Young-diagram inequalities for an SU(4) strip with four sites and two squares per cell

For each n ∈ ℤ, the sites aₙ, bₙ, cₙ and dₙ have four states (colours), P swaps two sites, and

H = Σₙ [P(aₙ, bₙ) + P(bₙ, dₙ) + P(aₙ, cₙ) + P(cₙ, dₙ) + P(bₙ, aₙ₊₁) + P(dₙ, bₙ₊₁)].

Bound the ground-state energy per cell, e, in exact rationals.

Bounds and percentage ranges are rounded outwards (lower ends down, upper ends up), but values after ≈ are rounded to the nearest. The gap and percentages come from the printed bounds.

Averaged over n, let x = ⟨P(aₙ, bₙ) + P(bₙ, dₙ)⟩/2, y = ⟨P(aₙ, cₙ) + P(cₙ, dₙ)⟩/2 and z = ⟨P(bₙ, aₙ₊₁) + P(dₙ, bₙ₊₁)⟩/2, so that e = 2x + 2y + 2z. A block here is two groups of sites, with one coupling inside each and one between them. The sum P(A) of all swaps in a group equals Σ(column − row) over the boxes of its Young diagram, which has at most four rows and is written by row lengths. The swaps across are P(A; B) = P(A ∪ B) − P(A) − P(B), and α⊗β → γ gives the diagrams of A, B and A ∪ B. A block's lowest level, averaged over its images under the lattice's symmetries, is a linear inequality on the means, and a linear program combines these.

Single bonds give x ≥ −1, y ≥ −1 and z ≥ −1, so e ≥ −2 − 2 − 2 = −6. Such blocks of three or four gain nothing in x, y and z alone.

Blocks of five sites:
- P(d₁, a₂, d₂, a₃; b₂) is least for [211]⊗[1] → [2111], at −5 + 2 = −3, so x + z ≥ −3/2 (the last optimum had −2).
Then e = 2(x + z) + 2y ≥ −3 − 2 = −5. An optimal point is x = −1, y = −1, z = −1/2. Such blocks of six gain nothing in x, y and z alone.

Bring in the uncoupled p = ⟨P(aₙ, dₙ)⟩, which must cancel in the end:
- P(a₁, b₁, c₁, b₂; d₁) is least for [211]⊗[1] → [2111], at −5 + 2 = −3, so x + y + z + p ≥ −3.
- 2P(a₁, d₁; c₁) − P(a₁, d₁) is least for [11]⊗[1] → [111], at 2(−3 + 1) − (−1) = −3, tied with [2]⊗[1] → [21], so 4y − p ≥ −3.
Then e = (2/5)(x + y + z + p) + (8/5)(x + z) + (2/5)(4y − p) ≥ −6/5 − 12/5 − 6/5 = −24/5 = −4.8. An optimal point is x = −1/2, y = −9/10, z = −1, p = −3/5.

Bring in the uncoupled q = ⟨P(bₙ, cₙ)⟩, r = ⟨P(bₙ, cₙ₊₁) + P(cₙ, bₙ₊₁)⟩/2 and t = ⟨P(bₙ, bₙ₊₁)⟩, which must cancel in the end:
- 3P(b₁, c₁, d₁; a₁, b₂) + P(b₁, c₁, d₁) is least for [111]⊗[2] → [2111], at 3(−5 + 3 − 1) + (−3) = −12, tied with [21]⊗[11] → [2111], so 4x + 4y + 3z + 3p + q + 3r + 3t ≥ −12.
- 3P(b₁, c₁, b₂; d₁) − P(b₁, c₁, b₂) is least for [111]⊗[1] → [1111], at 3(−6 + 3) − (−3) = −6, tied with [21]⊗[1] → [211] and [3]⊗[1] → [31], so 3x + 3y + 3z − q − r − t ≥ −6.
- P(d₁, a₂, c₂, d₂, a₃; b₂) is least for [221]⊗[1] → [2211], at −5 + 2 = −3, tied with [311]⊗[1] → [3111], so 2x + 2z + q ≥ −3.
- P(c₁, d₁, a₂, d₂, a₃; b₂) is least for [221]⊗[1] → [2211], at −5 + 2 = −3, tied with [311]⊗[1] → [3111], so 2x + 2z + r ≥ −3.
- P(d₁, a₂, d₂, a₃, b₃; b₂) is least for [221]⊗[1] → [2211], at −5 + 2 = −3, tied with [311]⊗[1] → [3111], so 2x + 2z + t ≥ −3.
- 2P(c₁, b₂; d₁) − P(c₁, b₂) is least for [11]⊗[1] → [111], at 2(−3 + 1) − (−1) = −3, tied with [2]⊗[1] → [21], so 2y + 2z − r ≥ −3.
Then e = (1/15)(4x + 4y + 3z + 3p + q + 3r + 3t) + (13/45)(3x + 3y + 3z − q − r − t) + (2/9)(2x + 2z + q) + (11/90)(2x + 2z + r) + (4/45)(2x + 2z + t) + (1/30)(2y + 2z − r) + (1/5)(4y − p) ≥ −4/5 − 26/15 − 2/3 − 11/30 − 4/15 − 1/10 − 3/5 = −68/15 ≈ −4.5333. An optimal point is x = −19/30, y = −9/10, z = −11/15, p = −3/5, q = −4/15, r = −4/15, t = −4/15.

All two-group blocks of up to six among seven consecutive sites (ordered a₁, b₁, c₁, d₁, a₂, …), with 16 unknowns, give e ≥ −4.4768 from 13 inequalities, a separate certificate that is not printed. The uncoupled p, q, r and t were picked with hindsight, by trying subsets of the means in this program's certificate.

From above, take products of antisymmetrized blocks. A swap is −1 inside one, and between blocks its mean is the chance of equal colours. Periods of 1, 2 and 3 cells were searched.
- Single sites, repeated every cell: give colour 1 to a₁, d₁ and colour 2 to b₁, c₁. Then x = 0, y = 0 and z = 0, so e ≤ 0.
- Pairs, repeated every three cells: antisymmetrize a₁b₁ in colours {1, 2}, c₁d₁ in colours {3, 4}, a₂c₂ in colours {3, 4}, b₂d₂ in colours {1, 2}, a₃b₃ in colours {3, 4} and c₃d₃ in colours {1, 2}. Then x = (−3×1 + 3×0)/6 = −1/2, y = (−3×1 + 3×0)/6 = −1/2 and z = (5×0 + 1/2)/6 = 1/12, so e ≤ −11/6 ≈ −1.8333.
- Up to four sites, repeated every cell: antisymmetrize a₁b₁c₁d₁ in a singlet. Then x = −1, y = −1 and z = 1/4, so e ≤ −7/2 = −3.5.

Numerically, weighted clusters of 8 sites certify e ≥ −4.093 (0.4 s for the best cluster tried), and a matrix-product state of bond dimension 32 certifies e ≤ −3.899 (6 s). The gap between the rational bounds −4.4768 (from all two-group blocks) and −7/2 is 0.977, about 18% of the best upper bound's depth below the infinite-temperature energy of 1.5. By the numerical bounds, the rational lower bound's own error is 39 to 60% of that gap.

The matrix-product state has x = −0.846, y = −0.961, z = −0.143, p = −0.892, q = −0.889, r = 0.207 and t = 0.414 (uncertified). Its excess over −68/15, which includes its own error, is the sum of each inequality's slack times its multiplier:

inequality | slack | multiplier | product
4x + 4y + 3z + 3p + q + 3r + 3t ≥ −12 | 2.641 | 1/15 | 0.176
3x + 3y + 3z − q − r − t ≥ −6 | 0.418 | 13/45 | 0.121
2x + 2z + q ≥ −3 | 0.133 | 2/9 | 0.030
2x + 2z + r ≥ −3 | 1.229 | 11/90 | 0.150
2x + 2z + t ≥ −3 | 1.436 | 4/45 | 0.128
2y + 2z − r ≥ −3 | 0.585 | 1/30 | 0.020
4y − p ≥ −3 | 0.048 | 1/5 | 0.010

These products, from the rounded means, add up to 0.635.

With coupling J on the z bonds, e = 2x + 2y + 2Jz. Leaving out the uncoupled pairs, the inequalities above give:

J | optimal x, y, z | e ≥
0 to 1 | −1, −1, −1/2 | −4 − J
1 to 4 | −1/2, −1, −1 | −3 − 2J